Zero-point energy of ¹⁴N³²S⁺ from local energies

The ¹Σ⁺ state of ¹⁴N³²S⁺, not rotating, is modelled in cm⁻¹ on the whole line by

H = −7.634 d²/dx² + V, V = 65100y² − 1000y³ + 1000y⁴, y = 1 − e⁻ˣ < 1.

Here x = 2.1(r − 1.446) for a bond length r in Å, and the reduced mass 9.738 u gives the kinetic coefficient K = 7.634. V was fitted to CCSD(T)/def2-TZVPP energies from 1.26 to 1.69 Å (rms error 6 cm⁻¹ about its unrounded minimum) and made to keep a single well outside that range; the rounded numbers define H.

Enclose the lowest eigenvalue E₀, and test the spectroscopic formulas for ¹⁴N³²S⁺ against it. All claims are about this model, not about experiment.

Bounds, including any figure marked "at least", are rounded outwards (lower ones down, upper ones up). Slacks and percentages come from the printed numbers.

Expanding, V = 65100(x² − 1.015x³ + 0.6217x⁴ + …). Perturbation theory then gives levels Y₀₀ + ωₑ(v + ½) − ωₑxₑ(v + ½)², with ωₑ = 2√(7.634·65100) = 1409.926807, ωₑxₑ = 7.637377 and Dunham's constant Y₀₀ = 0.058239.

A Morse curve D(y − η)² has levels (2v + 1)√(KD)(1 − η) − K(v + ½)². With D = 64855 and η = 2×10⁻⁵, V minus that curve is about −2.594×10⁻⁵ + 2.594y + 245y² − 1000y³ + 1000y⁴, which is at least −0.01 (lowest at y = −0.005). So

E₀ ≥ √(7.634·64855)·0.99998 − 7.634/4 − 0.01 ≥ 701.7.

For A = d/dx + W(y), H = K A†A + U with U = V − KW² + K(1 − y)dW/dy, so E₀ ≥ min U. A linear W repeats the Morse comparison. A term wy² in W would cancel the −1000y³ at w ≈ −0.709, and keeps U bounded below for |w| < √(1000/7.634) = 11.4. Take

W = −0.50768 + 92.357y − 0.71y²,
U ≈ 703.0858 − 0.01066y − 11.27y² + 1.176y³ + 996.2y⁴.

U has minima 703.0542 at y = −0.075 and 703.0536 at y = 0.075, so E₀ ≥ 703.053. That removes 96% of the Morse bound's slack. It is still 0.059 under the best upper bound below, 703.111935. In an uncertified grid solution the discarded K⟨A†A⟩ accounts for 1.3×10⁻⁵ cm⁻¹, and the rest is the mean of U above the bound.

From above, take φ = exp(−91.89x − 92.4e⁻ˣ). Integrating by parts, 184.8⟨yⁿ⁺¹⟩ = (1.02 − n)⟨yⁿ⟩ + n⟨yⁿ⁻¹⟩, so ⟨y⟩ = 0.005519, ⟨y²⟩ = 0.00541185276, ⟨y³⟩ = 3.1035×10⁻⁵ and ⟨y⁴⟩ = 8.7522×10⁻⁵. The kinetic energy is 7.634·91.89/2, and

E₀ ≤ ⟨H⟩ ≈ 350.744130 + 352.311615 − 0.031035 + 0.087522, at most 703.11224.

The local energy Hφ/φ ≈ 703.4 + 14.11y − 77.26y² − 1000y³ + 1000y⁴ has variance σ² = 1.1320. Also V ≥ 64800y², which puts E₁ above 2092. Temple's inequality, E₀ ≥ ⟨H⟩ − σ²/(E₁ − ⟨H⟩), then lowers ⟨H⟩ by 1.1320/(2092 − 703.11224) ≈ 0.000815, to E₀ ≥ 703.11141.

Now multiply φ by a polynomial F(y). Any positive ψ gives Barta's bound E₀ ≥ min Hψ/ψ, which is the factorization with W = −ψ′/ψ; a linear program chooses F for it. Temple's bound uses the F of lowest energy (Ritz's). Each slack is the distance below 703.111935, relative to the anharmonic shift |E₀ − ωₑ/2| = 1.85.

degree ≤ | Barta | slack | Temple | slack | Ritz (upper) | time
0 | 562.7 | 7590% | 703.11141 | 0.028% | 703.11224 | 300 ms
2 | 640.2 | 3400% | 703.11138 | 0.030% | 703.11220 | 400 ms
4 | none better | – | 703.111934 | 5.4×10⁻⁵% | 703.111935 | 500 ms
6 | none better | – | 703.111934 | 5.4×10⁻⁵% | 703.111935 | 800 ms
8 | none better | – | 703.111934 | 5.4×10⁻⁵% | 703.111935 | 1.8 s

As x → ∞ (y → 1) the local energy tends to V(1) − Kp² = 65100 − 7.634·91.89² = 640.2437886 for every F that is positive at y = 1, because φ decays faster than the true state. No Barta bound of this form can pass that value.

No Barta bound in the table passes Temple's for φ alone. For ¹⁴N³²S⁺ the best enclosure is 703.111934 ≤ E₀ ≤ 703.111935 cm⁻¹. Hence ωₑ/2 = 704.96 is too high by at least 1.8, ωₑ/2 − ωₑxₑ/4 = 703.0541 is too low by at least 0.057 and ωₑ/2 − ωₑxₑ/4 + Y₀₀ = 703.112298 is too high by at least 0.00036.

Gaps and ratios use the printed bounds unless stated. Intermediate decimals and uncertified values are each rounded from full precision. The final lower bound is the table's at degree 4, and the worked certificates are lower rungs.